Density-matrix conditions for p-xylylene in the Hubbard model

The molecule is C₈H₈, with the SMILES C=C1C=CC(=C)C=C1. Its eight carbons, numbered in that order, have one π orbital each, and the eight bonds are 1–2–3–4–5–6, 7–8, 2–8 and 5–7. The Hamiltonian is H = −t Σ hᵢⱼ + U Σ nᵢ↑nᵢ↓, where hᵢⱼ = Σσ (c†ᵢσ cⱼσ + h.c.) hops along a bond. Here t = 1 and U = 3, so energies are in units of t.

We bound E₀, the lowest energy of this finite lattice model with eight π electrons and any spin, by minimizing ⟨H⟩ under conditions that every two-electron density matrix obeys. The dual solutions are verified in interval arithmetic.

Bounds are rounded outwards (lower ones down, upper ones up, after a tiny safety margin that can shift even round values). Gaps, gains and their percentages come from the printed numbers.

The Hückel levels are ±2.170, ±1.481, ±1 and ±0.311, so eight free electrons close a shell below a gap of 0.622. The best determinant found, which breaks spin symmetry with |n↑ − n↓| up to 0.82, gives E₀ ≤ −4.681 and a Lanczos vector of spin 0 over 4900 determinants gives E₀ ≤ −5.463, a correlation energy of 0.782.

Averaged over spin rotations and the four permutations of the atoms that preserve H, the one- and two-electron density matrices have 334 distinct entries, which fix ⟨H⟩ and are tied by ⟨Σnᵢ⟩ = 8 and ⟨c†c(Σnᵢ − 8)⟩ = 0. Condition D asks for ⟨A†A⟩ ≥ 0 for every combination A of products cc, which gives blocks of 36 singlet and 28 triplet pairs. Alone, it lets all 28 electron pairs take the ground state of two electrons with the one-body terms divided by 7. That energy is at least −0.5610 for a singlet and −0.5217 for a triplet, so E₀ ≥ 28×(−0.5610) = −15.7080. This puts 6.58 electrons in one orbital.

Q does the same for c†c†, and G for c†c less a constant, with 64 charge and 64 spin operators. T1 and T2 ask for ⟨A†A + AA†⟩ ≥ 0 with A made of ccc or of c†cc, in which three-electron terms cancel; T2 has 512 spin-½ and 224 spin-3/2 operators. Symmetry splits the blocks further.

conditions | largest block | seconds | E₀ ≥ | gap/correlation energy
DQ | 14 | 0.3 | −6.937 | 188%
DG | 20 | 0.6 | −5.733 | 35%
DQG | 20 | 0.6 | −5.687 | 29%
DQG + T1 | 47 | 1.9 | −5.543 | 10%
DQG + T2 terms within a bond | 20 | 0.6 | −5.687 | 29%
DQG + T2 terms on any two atoms | 54 | 1.1 | −5.594 | 17%
DQG + T1 + T2 | 144 | 14 | −5.505 | 5.4%

The optima found violate the missing conditions by these lowest eigenvalues, for A with a unit vector of coefficients over distinct products of spin orbitals.

optimum | Q (singlet, triplet) | G (charge, spin) | T1 (spin ½, 3/2) | T2 (spin ½, 3/2)
D | −2.8, −2.8 | −7.2, −20 | −2.9, −2.9 | −20, −20
DQ | imposed | −0.49, −0.48 | −0.12, −0.064 | −0.56, −0.48
DG | −0.033, −0.0097 | imposed | −0.045, −0.025 | −0.059, −0.036
DQG | imposed | imposed | −0.028, −0.019 | −0.041, −0.031
DQG + T1 | imposed | imposed | imposed | −0.0061, −0.0080

A most violated T2 operator at the DQG optimum has 1%, 46% and 53% of its weight on one, two and three atoms. Of the 0.182 that T1 and T2 gain together, T1 alone brings 79% and T2 within bonds 0%. Taking one block out of DQG lowers its unrounded bound by 0.223 for G's spin block, 0.107 for G's charge block, 0.035 for D's singlets and 0.035 for Q's singlets, and by under 0.001 for D's triplets or Q's triplets. Some of the uncertified optimal moments compare with the symmetry-averaged trial state's as follows.

moment | DQ | DQG | all five | trial state
⟨n₁↑n₁↓⟩ | 0.072 | 0.078 | 0.086 | 0.090
⟨n₂↑n₂↓⟩ | 0.076 | 0.139 | 0.152 | 0.155
⟨n₃↑n₃↓⟩ | 0.072 | 0.123 | 0.132 | 0.134
⟨h₁₂⟩ | 1.395 | 1.157 | 1.196 | 1.232
⟨h₂₃⟩ | 0.739 | 0.885 | 0.861 | 0.840
⟨h₃₄⟩ | 1.471 | 1.304 | 1.338 | 1.362
⟨S₁·S₂⟩ | −0.799 | −0.359 | −0.353 | −0.364
⟨S₂·S₃⟩ | −0.250 | −0.185 | −0.167 | −0.153
⟨S₃·S₄⟩ | −0.883 | −0.384 | −0.395 | −0.406
natural occupation 3 | 1.872 | 1.825 | 1.825 | 1.832
natural occupation 4 | 1.848 | 1.523 | 1.538 | 1.573
natural occupation 5 | 0.152 | 0.477 | 0.461 | 0.428
natural occupation 6 | 0.128 | 0.176 | 0.175 | 0.168

As U varies, the first three rungs give these lower bounds.

U | best determinant | trial spin | E₀ ≤ | DQ | DG | DQG | last gap/correlation energy
−4 | −19.709 | 0 | −20.560 | −112.001 | −20.945 | −20.872 | 37%
1 | −7.924 | 0 | −8.106 | −8.500 | −8.144 | −8.135 | 16%
2 | −6.098 | 0 | −6.631 | −7.601 | −6.776 | −6.747 | 22%
4 | −3.709 | 0 | −4.560 | −6.413 | −4.930 | −4.873 | 37%
8 | −1.961 | 0 | −2.602 | −5.033 | −3.078 | −3.029 | 67%
16 | −0.995 | 0 | −1.355 | −3.627 | −1.719 | −1.695 | 94%